Bose–Hubbard model on the kagome bilayer at filling 3/4

Each site of the infinite kagome bilayer (one layer directly above the other) holds any number of bosons, n = b†b. A site has 4 in-plane bonds and 1 interlayer bond.
H = −Σ_in-plane K_ij − ½ Σ_interlayer K_ij + Σ u_i, with K_ij = b_i†b_j + h.c. and u = 8n(n − 1).
Bound e, the lowest energy per site at mean density ⟨n⟩ = 3/4.

Bounds and percentage ranges are rounded outwards (lower ends down, upper ends up), and the tail's coefficients down. Gaps and other percentages come from the printed numbers.

Anderson's bound writes H as a sum of overlapping cluster Hamiltonians h, each at least its lowest level. A chemical potential handles the density: replacing u by v = u − 0.46n shifts e by −0.345. Each h conserves N = Σ n, so small N can be diagonalized (levels at or near the minimum are rounded down, to certified floors). For the tail of large N, h is bounded by a sum of one-site floors, since ±K_ij ≤ n_i + n_j.
An in-plane bond has h = −K₁₂ + (2/9)(v₁ + v₂). On |1, 1⟩, |2, 0⟩ (symmetrized) it is [−46/225, −2; −2, 754/225]. For N = 0…2 the lowest levels are 0, −1.1023, −1.1026. For whole n the floor is (16/9)n² − 2.88n ≥ 2n − 698/225 on each end, so h ≥ 2N − 6.2045, which is at least −0.2045 from N = 3 on.
An interlayer bond has 1/2 times the h of an in-plane bond.
So e ≥ 0.345 + 2 × (−1.1026) + 1/2 × (−0.5513) ≥ −2.136.

For the star of bonds around a site, let h be 0.54u − 0.62n at the centre, plus the mean of 0.41u − 0.28n − 2K over its 4 in-plane neighbours, plus 0.05u − 0.04n − 0.25K for its interlayer neighbour. For N = 0…9 the lowest levels are 0, −1.411, −1.958, −2.282, −2.4385, −2.439, −2.204, −1.551, −0.607, 0.6. For whole n the floor is 4.32n² − 7.19n ≥ n − 3.87 on the centre, 0.82n² − 1.39n ≥ n − 1.57 on each of 4 tips and 0.4n² − 0.69n ≥ n − 1.78 on one tip, so h ≥ N − 11.93, which is at least −1.93 from N = 10 on. The stars add up to H with u replaced by u − 0.94n, so e ≥ 0.705 − 2.439 ≥ −1.734.

Trial states bound e from above. The best Gutzwiller product of one-site states that was found has probabilities P(0), P(1), … ≈ 0.294, 0.662, 0.043, 0.001, <0.001, … with |⟨b⟩| = 0.69. From its unrounded amplitudes, on-site energy 0.721 and hopping −2.139 give e ≤ −1.418. Products of clusters of 2 sites, holding 1/4 of the in-plane bonds, give −1.442. Those of 3 sites, holding 1/2 of the in-plane bonds, give −1.473.

In the table, a cluster's bonds first have equal weights within a class, each with its share of its ends. Then each u, n and bond gets its own weight. The chemical potential is optimized for every entry. Sectors up to the listed N (lower for a row's smaller clusters) are certified one by one, on symmetric states, which hold the lowest level by Perron–Frobenius. A double star is a bond and every bond that touches it. A star's rim is the bonds among its tips. Gaps from the reweighted bounds to −1.473 are relative to T = 2.17, the size of the hopping energy in the cluster product.
clusters | sites | N ≤ | states in the largest sector | e ≥ (equal) | e ≥ (reweighted) | gap | seconds
bonds | 2, 2 | 24 | 13 | −2.136 | −2.136 | 31% | 0.1
triangles + interlayer bonds | 3, 2 | 6 | 7 | −2.016 | −1.981 | 23% | 0.06
4-rings | 4 | 7 | 30 | −2.056 | −2.056 | 27% | 0.04
stars | 6 | 10 | 327 | −1.738 | −1.734 | 12% | 0.3
stars with their rims | 6 | 10 | 560 | −1.762 | −1.731 | 12% | 0.5
double stars | 9, 10 | 18 | 189980 | −1.701 | −1.677 | 9.4% | 150

Once averaged over the lattice's symmetries, a state has the same ⟨n⟩, ⟨u⟩ and ⟨K⟩ throughout each class, and reweighting exploits that. The optimum of the equally weighted double stars has these uncertified averages:
part | averages | its best share of the class's u or K
α: 2 sites of degree 5 | ⟨n⟩ = 0.73, ⟨u⟩ = 0.644 | 0.56
β: 1 site of degree 2 | ⟨n⟩ = 0.75, ⟨u⟩ = 0.626 | 0.09
γ: 4 sites of degree 1 | ⟨n⟩ = 0.79, ⟨u⟩ = 0.632 | 0.17
δ: 2 sites of degree 1 | ⟨n⟩ = 0.81, ⟨u⟩ = 0.628 | 0.03
1 in-plane bond α–α | ⟨K⟩ = 0.95 | 0.23
2 in-plane bonds α–β | ⟨K⟩ = 1.03 | 0.21
4 in-plane bonds α–γ | ⟨K⟩ = 1.06 | 0.42
2 interlayer bonds α–δ | ⟨K⟩ = 1.01 | 0.77
ε: 2 sites of degree 5 | ⟨n⟩ = 0.73, ⟨u⟩ = 0.625 | 0.09
ζ: 8 sites of degree 1 | ⟨n⟩ = 0.77, ⟨u⟩ = 0.594 | 0.06
8 in-plane bonds ε–ζ | ⟨K⟩ = 1.05 | 0.14
1 interlayer bond ε–ε | ⟨K⟩ = 0.75 | 0.23
After reweighting, ⟨u⟩ = 0.634 on sites, ⟨K⟩ = 1.04 on in-plane bonds and ⟨K⟩ = 0.95 on interlayer bonds. Leaving the weights of n, of u or of the bonds unoptimized gives −1.685, −1.688 or −1.696. With all weights free, also making equivalent sites agree on every P(n) up to n = 4 adds nothing visible. Thus −1.677 ≤ e ≤ −1.473, and the Gutzwiller bound is too high by 2.5% to 12% of T.

With the hopping scaled by s, using reweighted stars with their rims:
s | e ≥ | Gutzwiller e ≤ | its largest |⟨b⟩|
1/4 | −0.300 | −0.236 | 0.49
1/2 | −0.693 | −0.538 | 0.55
3/4 | −1.174 | −0.929 | 0.63
5/4 | −2.352 | −1.991 | 0.73
3/2 | −3.021 | −2.623 | 0.76
2 | −4.456 | −4.002 | 0.80
As e is concave in s, the true hopping energy at s = 1 is at least (−4.456 + 1.473)/1 = −2.983 and at most (−1.473 + 0.3)/0.75 = −1.564.